Local-energy lower bounds in the Pᵉ sector of charges −1, −1, +4 with masses 3, 1, 2

Particles 1, 2 and 3 have charges −1, −1, +4 and masses 3, 1, 2, and move in continuous space. With ħ = 1,
H = p₁²/6 + p₂²/2 + p₃²/4 − 4/r₁ − 4/r₂ + 1/r₁₂,
where r₁ and r₂ are measured from particle 3 and p₃ = −p₁ − p₂.
The Pᵉ sector has L = 1 and even parity. It has no s orbitals, so its continuum starts at E∞ = −2.4, the 2p energy of the pair (1, 3), whose reduced mass is 1.2. Bound the bottom E₁ of its spectrum from below without knowing any higher level, with gaps relative to the binding energy B = E∞ − E₁.

Bounds and the final range are rounded outwards (lower ends down, upper ends up). Gaps come from the printed numbers.

Barta's inequality. Every function of the sector with L_z = 1 is A times a function of r₁, r₂, r₁₂, with wⱼ = xⱼ + iyⱼ and A = w₁z₂ − z₁w₂. Take φ = N exp(−S) with N = A, which needn't be normalizable. Writing ψ = φf gives ⟨H⟩ = ∫ |φ|² Σᵢ|∇ᵢf|²/(2mᵢ) + ⟨Hφ/φ⟩, so E₁ is at least the infimum of the local energy Hφ/φ = V + Σᵢ(ΔᵢS − |∇ᵢS|² + 2∇ᵢS·∇ᵢN/N)/(2mᵢ), as the kinetic energy annihilates N. The poles of the potential V cancel if S's slope in each distance is exactly that pair's reduced mass times its attraction, divided by 1 plus the order of N's zero where that pair meets, here 1.2 × 4/2, (2/3) × 4/2 and −0.75 × 1/2. That gives S₀ = 2.4r₁ + (4/3)r₂ − 0.375r₁₂ and, with θᵢ the angle at particle i,
Hφ/φ = −1837/480 + 0.3 cos θ₁ + 0.5 cos θ₂ − 1.6 cos θ₃.
This is least on a straight line, since a stationary triangle would need all three cosines' coefficients to share a strict sign. With particle 1, 2 or 3 in the middle it is −2509/480, −2701/480 or −137/96, so E₁ ≥ −2701/480. Dropping the repulsion and p₃² gives −8, which is worse. From above, 140 Hylleraas terms give E₁ ≤ −3.30782, which sets the scale B ≈ 0.9078.

Cubic corrections. Take S = S₀ + P/(ℓ² + r₁² + r₂²) with ℓ = 2, where the cubic P leaves those slopes unchanged wherever two particles meet. Hφ/φ is concave in P, so the best P solves a convex problem. Its terms were dropped one at a time, always the one least missed on a sample of triangles. The table admits them in the reverse order, and gives the best bound so far:
term added | E₁ ≥ | gap/B
r₁₂² | −2701/480 | 2.6
r₁³ | −5.49 | 2.4
r₂³ | −4.61 | 1.4
r₂(r₁² − r₁₂²) | −4.268 | 1.1
[r₁r₂(r₁ + r₂ − r₁₂) + r₁₂(r₁² + r₂²)/2] | −4.253 | 1.0
r₁(r₂² − r₁₂²) | −4.207 | 0.99
r₁₂³ | −3.797 | 0.54
r₁² | −3.75 | 0.49
r₂² | −3.685 | 0.42
r₁₂(r₁² − r₂²) | −3.685 | 0.42
With all the terms, ℓ = 0.8 gives −3.803, ℓ = 6 gives −3.928 and ℓ = 10 gives −4.302.

Certificates. Clearing denominators turns Hφ/φ − E into a polynomial of degree 11, and its Bernstein coefficients are checked to be nonnegative on boxes of size and shape that cover all triangles, however large. With P's coefficients rounded, which can cost a little,
P = 1.3r₁₂² − 0.87r₁³ − 0.69r₂³ proves E₁ ≥ −4.63;
P = 1.2r₁₂² − 0.67r₁³ − 0.37r₂³ − 0.29r₂(r₁² − r₁₂²) + 0.02[r₁r₂(r₁ + r₂ − r₁₂) + r₁₂(r₁² + r₂²)/2] proves E₁ ≥ −4.26;
P = 1.2r₁² + 0.616r₂² + 1.15r₁₂² − 1.01r₁³ − 0.671r₂³ − 0.291r₁₂³ − 0.38r₁(r₂² − r₁₂²) − 0.544r₂(r₁² − r₁₂²) + 0.484[r₁r₂(r₁ + r₂ − r₁₂) + r₁₂(r₁² + r₂²)/2] proves E₁ ≥ −3.69. On a few triangles, the local energy of S₀ compares as follows with that for the last P, whose three parts use the unrounded slopes:
r₁, r₂, r₁₂ | Hφ/φ for S₀ | S's three slopes | V | terms linear in S | quadratic term | Hφ/φ
0.7, 1.4, 1.4 | −3.71 | 2.37, 1.03, 0.323 | −7.86 | 8.17 | −3.87 | −3.56
0.7, 3.5, 2.8 | −5.23 | 2.40, 0.509, 0.440 | −6.50 | 6.52 | −3.20 | −3.18
0.7, 3.5, 4.2 | −1.43 | 2.41, 0.441, 0.484 | −6.62 | 6.27 | −2.79 | −3.14
1.4, 0.7, 0.7 | −5.63 | 2.01, 1.31, 0.0248 | −7.14 | 8.06 | −4.28 | −3.36
1.4, 2.1, 2.8 | −2.78 | 2.03, 0.786, 0.502 | −4.40 | 3.54 | −2.73 | −3.59
2.8, 3.5, 0.7 | −5.23 | 1.98, 0.937, −0.149 | −1.14 | 1.46 | −3.20 | −2.88
3.5, 1.4, 2.8 | −4.75 | 1.28, 1.37, 0.305 | −3.64 | 3.79 | −2.71 | −2.56
4.2, 5.6, 7 | −3.25 | 1.72, 0.766, 0.357 | −1.524 | 1.050 | −2.104 | −2.578

What holds the cubic bound down at ℓ = 2. The dual optimum (uncertified) is a distribution over the triangles where Hφ/φ is least. Each row merges nearby triangles and shows the heaviest:
weight | r₁, r₂, r₁₂
65% | 1.09, 1.68, 2.10
12% | infinitely large, as 1.00 : 1.00 : ≈ 0 (flat)
11% | 0.20, 1.48, 1.28 (flat)
8% | 0.811, 0.811, ≈ 0 (flat)
3% | 1.24, ≈ 0, 1.24 (flat)
1% | all others

Higher degrees. Take S = S₀ + P/(ℓ² + r₁² + r₂²)ⁿ, with P of degree 2n + 1 and ℓ from a coarse scan:
n | coefficients | ℓ | E₁ ≥ | gap/B | seconds
1 | 10 | 2 | −3.685 | 0.42 | 0.8
2 | 40 | 2 | −3.3432 | 0.039 | 6
3 | 98 | 1 | −3.31215 | 0.0048 | 60
So −3.31215 ≤ E₁ ≤ −3.30782. The binding energy lies between 0.90782 and 0.91215.